The spatial extent of krypton difluoride from energy bounds alone

Krypton difluoride, KrF₂, is linear, in the order F–Kr–F along z. It has F–Kr = 1.91 Å. Ĥ is the Coulomb Hamiltonian of 10 electrons (44 more are frozen) in 8 orbitals: 2πg⁴ 4πu⁴ 8σg² of Hartree–Fock (RHF) in cc-pVDZ, and the span of their 3 most occupied MP2 natural virtuals. Its rounded integrals define a finite-basis problem, not the continuum one. Energies are in mEh, with totals counted from E(RHF) = −2950.573 Eh. The Fock levels are 2πg −632 (100% on F), 4πu −571 (60% on F), 8σg −515 (97% on F), 6σu 96 and 3πg 1189. Percentages are uncertified weights of orbitals on sets of like atoms and, below, of vectors in excitations i → a of the RHF determinant (only the largest are listed).

ψ is the lowest of 178 ¹Ag states (in D₂h), and A is the spatial extent, Σr² over the 10 active electrons, about the centre of nuclear charge (in a₀²). Operators are projected on these states. Enclose ⟨A⟩ in ψ from the concavity of the lowest energy of Ĥ + λA, using a sharp floor under the second level and these trial states, found anew at each λ in fixed orbitals: configuration interaction truncated by excitation rank. Bounds are rounded outwards. Widths are taken from the printed bounds; other table entries, intermediate steps and diagnostics use unrounded values.

As exceptions, the worked example's bounds on ⟨A⟩, its δ, each λ* and ratios quoted in the text come from the printed numbers. The Ritz bound U is rounded up, and Temple's L down.

Shell by shell, RHF gives 4×14.438 (2πg) + 4×10.317 (4πu) + 2×13.975 (8σg) ≈ 126.97. A's spectrum lies between A₋ = 110.1 and A₊ = 139.2. With ψ as a trial state, the lowest ¹Ag level of Ĥ + λ(A − 127) obeys E₀(λ) ≤ E₀(0) + λ(⟨A⟩ − 127). So ⟨A⟩ is enclosed by a Ritz bound U ≥ E₀(0) and Temple's L = E − σ²/(β − E) ≤ E₀(±λ), where E and σ are a trial state's mean energy and spread. β is the second level (at λ = 0, 70% 4πu² → 6σu²) rounded down, and is proved by an untimed Cholesky factorization after lifting the lowest state. λ is in mEh per a₀².

CISDT (68 functions) has U = −68.75. At λ = 20, L = −80.872 − 74.333²/(315 + 80.872) ≈ −94.83, so ⟨A⟩ ≥ 127 + (−94.83 + 68.75)/20 ≈ 125.6. At λ = −50, L = −58.067 − 59.117²/(699 + 58.067) ≈ −62.69, so ⟨A⟩ ≤ 127 + (−68.75 + 62.69)/50 ≈ 126.9.
λ | E | σ | β | L | ⟨A⟩
−200 | −84.19 | 60.5 | 1235 | −86.97 | ≤ 127.1
−100 | −59.96 | 57.7 | 891 | −63.48 | ≤ 127.0
−50 | −58.07 | 59.1 | 699 | −62.69 | ≤ 126.9
−20 | −62.21 | 62.2 | 565 | −68.38 | ≤ 127.0
−10 | −64.98 | 63.9 | 513 | −72.06 | ≤ 127.4
0 | −68.75 | 66.4 | 456 | −77.15 | –
5 | −71.11 | 67.9 | 424 | −80.43 | ≥ 124.6
10 | −73.87 | 69.7 | 390 | −84.34 | ≥ 125.4
20 | −80.87 | 74.3 | 315 | −94.83 | ≥ 125.6
50 | −126.53 | 103 | 37 | −191.86 | ≥ 124.5
100 | −518.45 | 110 | −500 | −1177.33 | ≥ 115.9

Summed over excited states, the uncertified curvature −E₀″(0) is χ = 2×2.06²/797 (88% 8σg² → 6σu²) + 2×0.621²/991 (63% 2πg² → 6σu²) + 2×0.904²/1606 (60% 2πg → 3πg) + 2×0.933²/2054 (64% 4πu 8σg → 6σu 3πg) + … ≈ 0.0137. If the uncertainty δ = U − L(0) = 8.40 and χ stayed constant, ±λ would give a width of 2δ/λ + χλ, which is least, 0.96, at λ* = √(16.80/0.0137) ≈ 35. Of the actual 1.3, rounding aside, about 60% comes from the errors of L, 34% from curvature and the rest from the error of U. Upper bounds E cannot replace L: doing so at λ = ±1 would claim [126.5560, 126.5693], and miss the true 126.5513.

For each trial space, trying round λ in a range set by λ*, the excitation gap and A's spread, and with the width in units of 0.417, the distance from RHF's 126.968 to the uncertified true 126.551:
trial | dimension | ms each | δ | λ* | best λ tried | lower | upper | width
RHF | 1 | <0.1 | 290 | 210 | 20, −200 | A₋ | 128 | 43
CISD | 26 | 0.2 | 15 | 47 | 20, −50 | 125.0 | 127.0 | 4.8
CISDT | 68 | 0.4 | 8.4 | 35 | 20, −50 | 125.6 | 126.9 | 3.1
CISDTQ | 138 | 0.9 | 0.31 | 6.7 | 5, −10 | 126.44 | 126.64 | 0.48
CISDTQ5 | 166 | 1 | 0.011 | 1.3 | ±1 | 126.533 | 126.569 | 0.086

From CISDT to CISDTQ5, δ shrinks 760-fold and the width 36-fold. The RHF value, 126.9676, is first excluded by CISDT, and CISDTQ5 proves that correlation in this space lowers ⟨A⟩ by 0.398 to 0.435 a₀². Of the uncertified shift, −0.417, changes of occupation (chiefly 2πg −0.006, 4πu −0.011, 8σg −0.085, 6σu +0.087 and 3πg +0.015) supply −0.451. The other 0.034 is off-diagonal, A_pq times the density matrix, with its largest term from 2πg–3πg (4×0.726×0.0120 ≈ 0.035).

Varying F–Kr, with new orbitals, CISDTQ5 gives:
F–Kr | RHF value | β − U | δ | λ | lower | upper
1.70 Å | 100.07 | 917 | 0.0053 | ±2 | 99.9314 | 99.9413
1.91 Å | 126.97 | 526 | 0.011 | ±1 | 126.533 | 126.569
2.20 Å | 170.31 | 198 | 0.070 | ±1 | 168.46 | 168.68

So ⟨A⟩ rises at each step from 1.70 Å to 2.20 Å.